Weighted clusters for the spin-1 XXZ model with single-ion anisotropy on a four-coordinated hexagonal net, J = (1, 1, 1), Δ = 2, D = 4

Spins 1 sit on an infinite four-coordinated hexagonal net. Its 3D cell has six sites (A1 to A6), and A2(−1,0,0) is A2 shifted by (−1,0,0) cells. Each cell's twelve bonds form three symmetry classes:
class 1, J₁ = 1: A1–A2, A3–A5, A4–A6 (making dimers)
class 2, J₂ = 1: A1–A2(−1,0,0), A3–A5(0,1,0), A4–A6(1,1,0) (making dimers)
class 3, J₃ = 1: A1–A3, A1–A6(0,0,−1), A2–A4(0,0,−1), A2–A5, A3–A4, A5–A6 (making chains)
H = Σ J (SˣᵢSˣⱼ + SʸᵢSʸⱼ + Δ SᶻᵢSᶻⱼ) + D Σ (Sᶻᵢ)² counts each bond once, with Δ = 2, D = 4 and ħ = 1. Bound the ground-state energy per site, e.

Bounds are rounded outwards (lower ones down, upper ones up), and the levels in the term-by-term sum down. Unless stated otherwise, gaps and percentages come from the printed numbers.

Let t₁, t₂, t₃ be the means of ⟨SˣSˣ + SʸSʸ⟩ over each class, z₁, z₂, z₃ those of ⟨SᶻSᶻ⟩ over each class and q that of ⟨(Sᶻ)²⟩ over the sites. Then e = 0.5 t₁ + 0.5 t₂ + t₃ + z₁ + z₂ + 2z₃ + 4q. One bond splits by its total Sᶻ, with levels −1 ± √3, −2, −1, 1, 2. (Sᶻ)² is 0 or 1. Term by term, e ≥ −2 × 2.7321 = −5.4642.

Any state bounds e from above. These repeat a unit along the given cell vectors, perhaps with commuting or disjoint gates on top, so that interval arithmetic can evaluate them on the infinite lattice.
optimized unit | repeated by | e ≤
six unentangled spins | (1,0,0) (0,1,0) (0,0,1) | −0.5 + 10⁻⁶
one 10-site and one 8-site cluster | (1,2,−1) (1,0,0) (0,1,1) | −0.7051
one 10-site and one 8-site cluster joined by four 3-site and three 2-site gates | (1,2,−1) (1,0,0) (0,1,1) | −0.8040

For Anderson's cluster bound, spread one cell's total couplings, 3 for t₁, 3 for t₂, 6 for t₃, 6 for z₁, 6 for z₂, 12 for z₃ and 24 for q, over the matching terms in a cluster, to make an operator W. Averaged over its symmetry copies, ⟨W⟩ = 6e in the ground state, so e ≥ λ/6 for its lowest eigenvalue λ. The weights can be tuned, and other terms added with weights that cancel over equivalent places, since neither changes that average. These are four of 22 clusters tried with tuned weights, each the best trade-off of bound and simplicity in its size range, except II, picked as a weaker contrast:
I, A1 with its four neighbours and one further site: A1, A2, A2(−1,0,0), A1(1,0,0), A3, A6(0,0,−1)
II, a class-3 bond with four of its six neighbours: A1, A3, A2, A5, A2(−1,0,0), A5(0,1,0)
III, A1 with its four neighbours and two further sites: A1, A2, A2(−1,0,0), A3, A6(0,0,−1), A5, A4(0,0,−1)
IV, A1 with its four neighbours and four further sites: A1, A2, A2(−1,0,0), A3, A6(0,0,−1), A5, A4(0,0,−1), A5(0,1,0), A4(−1,−1,−1)

The table has certified lower bounds on e, with the number of free weights in brackets. The gap is from a row's best bound to the best trial state's energy, relative to 3.4707, that state's depth below the infinite-temperature energy 8/3.
cluster | sites | bonds by class | equal weights | tuned weights | added pair terms | added three-site terms | gap | seconds
I | 6 | 1+2+2 | −1.4839 | −1.0724 (6) | −1.0498 (10) | −1.0496 (24) | 7.1% | 1
II | 6 | 2+2+2 | −1.5982 | −1.2612 (4) | −1.2612 (5) | −1.2607 (12) | 13% | 0.9
III | 7 | 3+1+4 | −1.3575 | −1.0508 (8) | −1.0223 (16) | −1.0200 (61) | 6.2% | 7
IV | 9 | 3+3+4 | −1.3217 | −1.0100 (11) | −0.9759 (29) | not run | 5.0% | 18
On IV, tuned weights close 60% of the gap from −1.3217 and added pair terms 6.6%.

Number the sites of IV from 1 to 9. Each row's terms share its weight evenly.
for | terms | equal weight | mean in a ground state of that W | tuned weight
t₁ | 1–2 | 1 | −0.832 | 3
t₁ | 4–6, 5–7 | 2 | −0.965 | 0
t₂ | 1–3 | 1 | −0.679 | 2.2
t₂ | 4–8, 5–9 | 2 | −0.763 | 0.8
t₃ | 1–4, 1–5 | 3 | −1.000 | 5.4
t₃ | 2–6, 2–7 | 3 | −1.050 | 0.6
z₁ | 1–2 | 2 | −0.177 | 2.7
z₁ | 4–6, 5–7 | 4 | −0.185 | 3.3
z₂ | 1–3 | 2 | −0.057 | 4.2
z₂ | 4–8, 5–9 | 4 | −0.075 | 1.8
z₃ | 1–4, 1–5 | 6 | −0.217 | 9.4
z₃ | 2–6, 2–7 | 6 | −0.237 | 2.6
q | 1 | 8/3 | 0.467 | 12.8
q | 2 | 8/3 | 0.467 | 2.9
q | 3 | 8/3 | 0.094 | 1.3
q | 4, 5 | 16/3 | 0.399 | 5.8
q | 6, 7 | 16/3 | 0.369 | 0.9
q | 8, 9 | 16/3 | 0.109 | 0.3
Equal weights let q be 0.094 on site 3 but 0.467 on the equivalent site 1. Tuning gives these two terms the weights 1.3 and 13, and both means become 0.310 in a mixture of the tuned W's lowest states. For total Sᶻ = 0, 1, 2, 3, 4, W's lowest levels are −6.0600, −6.0615, −6.0439, −5.6936, −4.6140, and no other sector goes below the least of them. With these rounded weights, interval Cholesky factorization proves W ≥ −6.0616, so e ≥ −1.0103. The table's −1.0100 comes from a separate certificate, with the weights tuned to seven decimals.

That optimum still tells apart operators that the lattice makes equivalent. Added terms equalize the sets (a), (b) and (c) in turn, each the best of up to four tried, using three of the 18 further free weights.
set | added terms | mean just before its turn | weight
(a) | SˣSˣ + SʸSʸ on 1–8, 1–9 | 0.695 | −1.22
(a) | SˣSˣ + SʸSʸ on 3–4, 3–5 | 0.843 | 1.22
(b) | SˣSˣ + SʸSʸ on 1–6, 1–7 | 0.721 | −0.57
(b) | SˣSˣ + SʸSʸ on 2–4, 2–5 | 0.773 | 0.57
(c) | SˣSˣ + SʸSʸ on 2–8, 2–9 | −0.820 | 0.23
(c) | SˣSˣ + SʸSʸ on 3–6, 3–7 | −0.864 | −0.23
The 18 earlier weights are now 2.74, 0.26, 3.47, −0.47, 5.88, 0.12, 5.59, 0.41, 3.21, 2.79, 9.72, 2.28, 15.87, 2.67, 0.78, 3.43, 0.49, 0.76. With this rounding, W ≥ −5.9030, so e ≥ −0.9839, a gain of 0.0264. With unrounded weights, the three steps bring 88%, 9% and 3% of the gain. The table's −0.9759 comes from a separate certificate, with all 29 free weights tuned to seven decimals.

The best lower bound is the table's entry for IV with added pair terms, whose certificate isn't printed. So −0.9759 ≤ e ≤ −0.8040, which is 0.3040 to 0.4759 below the unentangled state's −0.5.
uncertified mean | optimum of cluster IV | best trial state | difference × coefficient in e
t₁ | −0.8980 | −0.8844 | 0.0068
t₂ | −0.9349 | −0.8083 | 0.0633
t₃ | −0.9066 | −0.8730 | 0.0336
z₁ | −0.0955 | −0.0747 | 0.0208
z₂ | −0.0970 | −0.0551 | 0.0419
z₃ | −0.0993 | −0.0725 | 0.0536
q | 0.3096 | 0.2975 | −0.0484
The last column adds up to 0.1716, which differs from cluster IV's gap of 0.1719 owing to rounding.

Retuning cluster III, without added terms, at other values of D gives these bounds, beside some of its uncertified means:
D | e ≥ | q
1 | −3.1952 | 0.96
2 | −2.2570 | 0.91
3 | −1.4369 | 0.62
5 | −0.7954 | 0.22
6 | −0.6136 | 0.15
8 | −0.3997 | 0.07
Used as a trial state at another D, the original ground state has energy e + (q)(D − 4), which can't be below that row's bound. Since e ≤ −0.8040, D = 8 gives q ≥ (−0.3997 + 0.8040)/4 ≥ 0.101 and D = 3 gives q ≤ (−1.4369 + 0.8040)/(−1) ≤ 0.633.